Partition function of an Ising spin glass on a 3×5 cylinder

Spins σ = ±1 on sites a to o have H = −ΣJσσ′ over 27 bonds.
J = 1: ab, af, bg, bl, cm, di, mn
J = −1: cd, de, dn, ej, eo, fk, ij, jo
J = 2: bc, fg, hi, hm, kl, no
J = −2: ak, ch, gh, gl, in, lm
Bound ln Z at kT = 2.

Bounds are rounded outwards (lower ones down, upper ones up), and the gaps between them come from the printed numbers.

As a trial state, keep only the tree ak, bc, ch, de, di, ej, fg, gh, gl, hi, in, kl, lm, no. Correlations multiply along it, with t₁ = tanh(1/2) = 0.4621 and t₂ = tanh(1) = 0.7616, so the other bonds' J⟨σσ⟩ are: ab via klghc, t₂⁶; af via klg, t₂⁴; bg via ch, t₂³; bl via chg, −t₂⁴; cd via hi, t₁t₂²; cm via hgl, t₂⁴; dn via i, t₁t₂; eo via din, −t₁²t₂²; fk via gl, t₂³; hm via gl, −2t₂³; ij via de, −t₁³; jo via edin, t₁³t₂²; mn via lghi, t₂⁵. Gibbs–Bogoliubov adds (t₁t₂ − t₁³ + t₁t₂² − t₁²t₂² + t₂⁴ + t₁³t₂² + t₂⁵ + t₂⁶)/T to 15 ln 2 + 11 ln cosh(1) + 3 ln cosh(1/2), so ln Z ≥ 16.150. Retuning the tree's correlations gives 16.759, with di moving most, to 0.88.

If a random tree contains each bond with probability ρ, then H is the mean of tree models with couplings J/ρ, and convexity bounds ln Z from above. With the two trees
ak, bc, bg, bl, ch, de, di, dn, fg, fk, ij, jo, lm, mn
ab, af, bc, cd, cm, ej, eo, gh, gl, hi, hm, in, kl, no
equally likely, ln Z ≤ 15 ln 2 + (17/2) ln cosh(1) + (11/2) ln cosh(2) ≤ 21.372. Weighting all spanning trees by Π|J| makes ρ = |J| times the effective resistance: it runs from about 0.32 on cm to about 0.72 on no. The unrounded values give 21.189.

Any n sites can hold Σρ ≤ n − 1, and within that limit the best ρ evens out |J|/ρ. Taking the densest part each time, and then contracting it, gives the bonds among a, b, c, f, g, h, k, l, m, with Σ|J| = 24 for eight tree bonds; then cd, di, dn, hi, in, mn, with Σ|J| = 8 for three tree bonds; then the rest, with Σ|J| = 7 for three tree bonds. So ln Z ≤ 15 ln 2 + 8 ln cosh(3/2) + 3 ln cosh(4/3) + 3 ln cosh(7/6) ≤ 21.062, whatever the signs.

Splitting Z by the relative signs of some spins merges them into one, which feels the sum of their fields. Each line bounds one branch's ln Z with its own best ρ, after any constant ΣJσσ′/T among the merged spins.
g = m: field b + c + 2f − 4l + n; 14 ln 2 + ln cosh(2) + 5 ln cosh(7/5) + 4 ln cosh(5/4) + 3 ln cosh(7/6) ≤ 19.0997
g = −m: field b − c + 2f − 4h − n; 14 ln 2 + ln cosh(2) + 2 ln cosh(3/2) + 3 ln cosh(4/3) + 4 ln cosh(5/4) + 3 ln cosh(7/6) ≤ 19.1033
g = m = b: field a + 3c + 2f − 3l + n; 1/2 + 13 ln 2 + 5 ln cosh(3/2) + 4 ln cosh(5/4) + 3 ln cosh(7/6) ≤ 18.030
g = m = −b: field −a − c + 2f − 5l + n; −1/2 + 13 ln 2 + ln cosh(5/2) + 3 ln cosh(3/2) + 7 ln cosh(8/7) + ln cosh(1) ≤ 17.151
g = −m = b: field a + c + 2f − 4h + l − n; 1/2 + 13 ln 2 + ln cosh(2) + ln cosh(3/2) + 3 ln cosh(4/3) + 4 ln cosh(5/4) + 3 ln cosh(7/6) ≤ 18.055
g = −m = −b: field −a − 3c + 2f − 4h − l − n; −1/2 + 13 ln 2 + 2 ln cosh(9/4) + 3 ln cosh(4/3) + 4 ln cosh(5/4) + 3 ln cosh(7/6) ≤ 18.010
The table sums Z over these branches and those of further splits, giving each its own retuned tree for the lower bound. The spins are picked greedily for the upper bound, in an untimed search. Gaps are relative to ln Z − 15 ln 2, which by enumeration is 6.715.
spins merged | ln Z ≥ | ln Z ≤ | gap | time
gm | 16.856 | 19.795 | 44% | 0.2 s
gmb | 16.884 | 19.260 | 35% | 0.3 s
gmbk | 16.908 | 18.788 | 28% | 0.5 s
gmbkh | 16.876 | 18.585 | 25% | 0.8 s
gmbkhn | 16.980 | 18.230 | 19% | 2 s
gmbkhne | 17.074 | 17.849 | 12% | 2 s
gmbkhnej | 17.084 | 17.282 | 2.9% | 4 s

Of five rings of 3 bonds, bgl, chm and ejo are frustrated; of twelve rings of 4 bonds, ablk, bcml, deji, deon, ghml, hinm and ijon are frustrated. Enumeration gives the levels −29 (×4), −27 (×6), −25 (×10), −23 (×24), … and ln Z = 17.112. Bethe's choice ρ = 1 gives 17.404, which the bounds already show to be too high. At other temperatures, without branching, ln Z is bounded as follows.
T | tree ≥ | exact | reweighted ≤
8 | 10.76 | 10.88 | 11.24
4 | 11.89 | 12.24 | 13.57
1 | 30.56 | 30.63 | 39.76
1/2 | 59.40 | 59.41 | 78.70